12 repelling beads joined by 11 springs into a tree

Classical beads a to l move in three dimensions. Each of the springs ab, bc, cd, ck, de, di, dj, ef, eg, eh, kl has the energy r²/2, and each of the 66 pairs of beads adds 1/r², r being their distance. Springs can cross. Enclose the lowest energy E₀.

Bounds are rounded outwards (lower ones down, upper ones up), the best c down, and energies in other dimensions up. Unless stated otherwise, gaps come from the printed bounds.

For any w > 0, 1/r² ≥ m(w) − wr²/2 with m = √(2w), and equality at w = 2/r⁴. Giving each pair a weight w leaves Σ m(w) plus a quadratic form in the positions, with the matrix Ω = L − L(w), where L is the springs' graph Laplacian and L(w) that of the weights. So Ω ⪰ 0 proves E₀ ≥ Σ m(w).

Equal weights. The degrees are 1, 2, 3, 4, 4, 1, 1, 1, 1, 1, 2, 1, and det(λ − L) = λ(λ − 1)³(λ² − 3λ + 1)(λ⁶ − 16λ⁵ + 94λ⁴ − 247λ³ + 280λ² − 112λ + 12). Its lowest nonzero root, 0.1677, must cover the eigenvalue 12w of L(w), so w = 0.01397 (rounded down) and E₀ ≥ 11.03.

Paths. There are 11, 17, 19, 13, 6 pairs at graph distances D = 1, 2, 3, 4, 5. Try w = c/D⁴. By Cauchy–Schwarz a pair's r² is at most D times the sum of r² along a shortest path, so it loads each spring there by c/D³, shared equally among such paths. The loads, divided by c, are
de: 1 + 6/8 + 11/27 + 8/64 + 6/125 = 2.3304
cd: 1 + 5/8 + 11/27 + 12/64 + 6/125 = 2.2679
bc ck: 1 + 3/8 + 6/27 + 7/64 + 3/125 = 1.7306
di dj: 1 + 3/8 + 5/27 + 2/64 = 1.5914
ef eg eh: 1 + 3/8 + 3/27 + 2/64 + 2/125 = 1.5334
ab kl: 1 + 1/8 + 2/27 + 4/64 + 3/125 = 1.2856
Loads up to 1 keep Ω ⪰ 0, so c ≈ 0.4291. The unrounded c gives m ≈ 0.9264, 0.2316, 0.1029, 0.0579, 0.0371 and E₀ ≥ 17.05. Testing Ω directly allows c = 0.5578, for 19.44.

Free weights. E is convex in the Gram matrix of the beads, so its minimum in 11 dimensions is easy to find, and its unrounded distances give the best w, here rounded down.
pairs | D | r | w | m | r in 3D
ab kl | 1 | 1.269 | 0.771 | 1.2418 | 1.27
bc ck | 1 | 1.414 | 0.5 | 1.0000 | 1.42
cd | 1 | 1.620 | 0.29 | 0.7616 | 1.63
de | 1 | 1.662 | 0.261 | 0.7225 | 1.67
di dj | 1 | 1.367 | 0.573 | 1.0705 | 1.36
ef eg eh | 1 | 1.367 | 0.573 | 1.0705 | 1.36–1.37
ac cl | 2 | 2.682 | 0.0386 | 0.2778 | 2.68
bd dk | 2 | 2.730 | 0.036 | 0.2683 | 2.76
bk | 2 | 2.224 | 0.0816 | 0.4040 | 2.19
ce | 2 | 3.005 | 0.0245 | 0.2214 | 3.03
ci cj | 2 | 2.363 | 0.0641 | 0.3581 | 2.37
df dg dh | 2 | 2.612 | 0.0429 | 0.2929 | 2.63–2.65
ei ej | 2 | 2.418 | 0.0585 | 0.3421 | 2.44
fg fh gh | 2 | 2.072 | 0.108 | 0.4648 | 2.04–2.06
ij | 2 | 2.104 | 0.102 | 0.4517 | 2.04
ad dl | 3 | 3.913 | 0.00853 | 0.1306 | 3.95
ak bl | 3 | 3.294 | 0.0169 | 0.1838 | 3.24
be ek | 3 | 3.987 | 0.00791 | 0.1258 | 4.03
bi bj ik jk | 3 | 3.308 | 0.0166 | 0.1822 | 2.99–3.66
cf cg ch | 3 | 3.818 | 0.0094 | 0.1371 | 3.66–4.21
fi fj gi gj hi hj | 3 | 3.220 | 0.0186 | 0.1929 | 2.95–3.70
ae el | 4 | 5.071 | 0.00302 | 0.0777 | 5.12
ai aj il jl | 4 | 4.391 | 0.00537 | 0.1036 | 3.93–4.88
al | 4 | 4.155 | 0.00671 | 0.1158 | 4.07
bf bg bh fk gk hk | 4 | 4.720 | 0.00403 | 0.0898 | 4.28–5.21
af ag ah fl gl hl | 5 | 5.735 | 0.00184 | 0.0607 | 5.15–6.28
Ω has the diagonal 0.139, 0.541, 1.452, 2.085, 1.857, 0.11, 0.11, 0.11, 0.103, 0.103, 0.541, 0.139, and exact elimination finds only the positive pivots 0.139, 0.164, 0.280, 0.870, 1.40, 0.001, 0.001, 0.0006, 0.0007, 0.0007, 0.005. So E₀ ≥ 21.929. Weights of 14 digits (0.01 s) give 21.944, and with the best of 150 descents in 3D,
21.944 ≤ E₀ ≤ 22.010.

Relative to the upper bound, the gap is 50% with equal weights, 23% with paths, 12% with the best c and 0.30% with free weights. The relaxed optimum spans 6 dimensions (numerically), with Σx² = 46.3, 11.1, 5.79, 2.21, 2.15, 2.15 along its principal axes. The trial has Σx² = 48.2, 14.9, 7.67. Of the gap, from unrounded values, 0.7% is the quadratic form Ω, and the tangents lose 99.3%, led by the rows of fi (33.7%), bi (23.1%) and ai (14.7%). The best energies found in 1D (41.270) and in 2D (22.478) obey the same bound.